Inner projections for two charged anyons with statistics parameter 1/5 in a trap

Two anyons in a plane gain the phase exp(iπα), α = 1/5, on exchange, and their wavefunction vanishes at contact. They have H = ½(p₁² + p₂² + r₁² + r₂²) + V in oscillator units, with V = 8/r at distance r. E is the lowest level with relative angular momentum −2 + α and an unexcited centre of mass.

Bounds are rounded outwards (lower ones down, upper ones up). Gaps come from the printed numbers.

Write the state as f(r) times the free r^(9/5) exp(−r²/4). On f, H = 19/5 + K + V, and means ⟨…⟩ have the weight r^(23/5) exp(−r²/2). Here Krᵏ = k rᵏ − k(k + 18/5) rᵏ⁻², so Kr = −(23/5)/r + r and Kr² = −56/5 + 2r². Its levels are 0, 2, 4, 6, … ⟨Krᵏ⟩ = 0 and ⟨r⟩ = μ = √2 Γ(33/10)/Γ(14/5) ≈ 2.263629 give ⟨r⁻¹⟩ = (5/23)μ, ⟨r²⟩ = 28/5, ⟨r³⟩ = (33/5)μ, ⟨r⁴⟩ = 1064/25 and ⟨r⁵⟩ = (1419/25)μ.

Schwarz's inequality gives V ≥ |g⟩⟨g|/⟨g²/V⟩ for any g. Choosing g = (K − ε)f makes this weaker repulsion solvable: it lifts as many of K's levels above ε as the quadratic form G = ⟨fg⟩ + ⟨g²/V⟩ has negative directions. Try f = 1 + (40/23)r, with Kf = −8/r + (40/23)r and 1/V = r/8:
⟨f²⟩ = ⟨1 + (80/23)r + (1600/529)r²⟩ = 1 + (80/23)μ + 8960/529 = 9489/529 + (80/23)μ
⟨f Kf⟩ = ⟨−8/r − 320/23 + (40/23)r + (1600/529)r²⟩ = −(40/23)μ − 320/23 + (40/23)μ + 8960/529 = 1600/529
⟨rf²⟩ = ⟨r + (80/23)r² + (1600/529)r³⟩ = μ + 448/23 + (10560/529)μ = 448/23 + (11089/529)μ
⟨rf Kf⟩ = ⟨−8 − (320/23)r + (40/23)r² + (1600/529)r³⟩ = −8 − (320/23)μ + 224/23 + (10560/529)μ = 40/23 + (3200/529)μ
⟨r(Kf)²⟩ = ⟨64/r − (640/23)r + (1600/529)r³⟩ = (320/23)μ − (640/23)μ + (10560/529)μ = (3200/529)μ.
So G ≈ 4.7362 − 29.669ε + 8.3661ε², negative from 0.168 to 3.379. K's next level is 2, so this proves only E − 19/5 ≥ 2. This f has the exact cusp, so (K + V)f = 320/23 + (40/23)r, with mean 3.46981 and variance 0.360. Temple's bound would need a mean below the free level 2.

At ε = 3.322, two levels must be lifted:
f = 1 + 0.31r − 0.24r²
g = −1.426/r − 0.634 − 0.71982r + 0.31728r²
⟨fg⟩ ≈ −0.8885
⟨g²/V⟩ ≈ 0.4543;
f = 1 − 0.15r + 1.3r²
g = 0.69/r − 17.882 + 0.3483r − 1.7186r²
⟨fg⟩ ≈ ⟨0.69/r − 17.9855 + 3.9276r − 25.01745r² + 0.71058r³ − 2.23418r⁴⟩ ≈ −233.324
⟨g²/V⟩ ≈ ⟨0.0595125/r − 3.084645 + 40.03082r − 1.853534r² + 7.698165r³ − 0.1496471r⁴ + 0.3691982r⁵⟩ ≈ 233.257.
G ≈ [[−0.4342, 0.00328], [0.00328, −0.067]] is negative definite, so E − 19/5 ≥ 3.322. Bazley's projection on 1, 2, 4, 8 and 16 of K's eigenfunctions gives 2.000, 3.32281, 3.32321, 3.323274 and 3.323304.

Building f from the first n of 1, r, r², …, with Rayleigh–Ritz in the same, encloses E − 19/5. Gaps are relative to V's shift of this level, about 3.32.
n | lower | upper | gap | time
2 | 3.302 | 3.368 | 2.0% | 9 ms
3 | 3.3228 | 3.3242 | 0.042% | 10 ms
4 | 3.3233140 | 3.3233154 | 4.2×10⁻⁵% | 10 ms
6 | 3.32331484163 | 3.32331484167 | 1.2×10⁻⁹% | 20 ms
So 7.12331484163 ≤ E ≤ 7.12331484167.